Glauber dynamics of a lattice gas on the diamond lattice

Every site of the diamond lattice (each site has 4 neighbours) has a particle (●) or none (○). A configuration's weight has a factor 1/4 per bond with both ends occupied and 2 per particle. At rate 1 each site is redrawn given the rest. Bound the generator's least nonzero decay rate Δ, for all large periodic systems whose sides are multiples of 6 cells.

All bounds and ranges are rounded outwards (lower limits down, upper ones up). The percentage width comes from the printed bounds.

Dobrushin's bound. A one-site difference between two coupled copies heals at rate 1. It spreads to a neighbour no faster than its influence, the total variation by which it changes that neighbour's law. So Δ ≥ 1 − Σ influence. Throughout, outside neighbours are treated as independent, even if shared or adjacent, which only adds cases. A site's law, as one neighbour (the partner) changes, with one row for each value of its odds:
other neighbours | odds ●:○ without the partner | P(●) if the partner is ●, ○ | influence
●●● | 1:32 | 1/129, 1/33 | 32/1419
●●○ | 1:8 | 1/33, 1/9 | 8/99
●○○ | 1:2 | 1/9, 1/3 | 2/9
○○○ | 2:1 | 1/3, 2/3 | 1/3
Here 1 − (4·1/3) is −1/3, so it fails.

Pairs. Minus the generator is a sum H of projectors hₓ = 1 − (conditional average over site x), which commute unless adjacent, so H² ≥ H + Σ{h,h′} over bonds. Also {h,h′} ≥ −c(h + h′), with c the two sites' maximal correlation given the rest. The largest distinct values:
their odds without each other | joint weights | c²
2:1, 2:1 | [[1,2], [2,1]] | 3²/(3·3·3·3) = 1/9
So the largest c equals the largest influence, and this gains nothing on Dobrushin.

The coefficient of h may depend on the other sites, which h leaves alone. An exact check shows {h,h′} + ah + a′h′ ≥ 0 with these a, listed by the site's odds without its partner, for partner ●, ○:
1:32 → 0.2468, 0.0208; 2:1 → 0.4199, 0.2468; 1:8 → 0.3222, 0.0726; 1:2 → 0.421, 0.1891
Over its bonds, a site's a add up to 4·0.2468 = 0.9872 amid ●●●●; 0.0208 + 3·0.3222 = 0.9874 amid ●●●○; 2·0.0726 + 2·0.421 = 0.9872 amid ●●○○; 0.4199 + 3·0.1891 = 0.9872 amid ●○○○; 4·0.2468 = 0.9872 amid ○○○○. The largest possible sum is 0.9874, so Δ ≥ 0.0126.

Clusters. A semidefinite program shares the products in H² among the bonds and the connected sets of k sites, so that each set's Σb{h,h′} + Σah is ≥ 0 for every boundary. Then Δ ≥ 1 − Σa, summed over the sets that contain a site.
k | shapes | boundary cases | Δ ≥ (each a constant) | Δ ≥ (each a depends on the neighbours) | unknowns in the latter | seconds
2 | 1 | 10 | fails (≈ −0.33) | 0.0128 | 8 | 0.03
3 | 1 | 40 | fails (≈ −0.21) | 0.0459 | 27 | 0.1
4 | 2 | 128 | fails (≈ −0.033) | 0.0714 | 50 | 1
5 | 3 | 519 | 0.0746 | 0.0963 | 105 | 34
Without the positive products of non-neighbours, k = 5 gives 0.0440.

Upper bound. Δ ≤ ⟨H²⟩/⟨H⟩ for any test function. Take Σεₓuₓ, with u = 1, 0 on ●, ○ and ε alternating in sign. With dₓ = hₓuₓ, the ratio is 1 + 2Σ_bonds Re(ε*ε′)⟨dd′⟩/Σ_sites |ε|²⟨d²⟩. Each average lies between its extremes over all boundary conditions of a surrounding patch:
patch | ⟨d²⟩ | ⟨dd′⟩ | Δ ≤
8 sites (0.02 s) | 0.079 to 0.222 | 0.0126 to 0.0713 | 0.773
10 sites (0.02 s) | 0.079 to 0.221 | 0.0128 to 0.07 | 0.769
14 sites (0.04 s) | 0.081 to 0.215 | 0.0136 to 0.0656 | 0.747
20 sites (0.8 s) | 0.085 to 0.209 | 0.0146 to 0.0584 | 0.721
Per cell, the last is 1 + (−8·0.0146)/(2·0.209). So 0.0963 ≤ Δ ≤ 0.721, a width of 87% of the upper bound.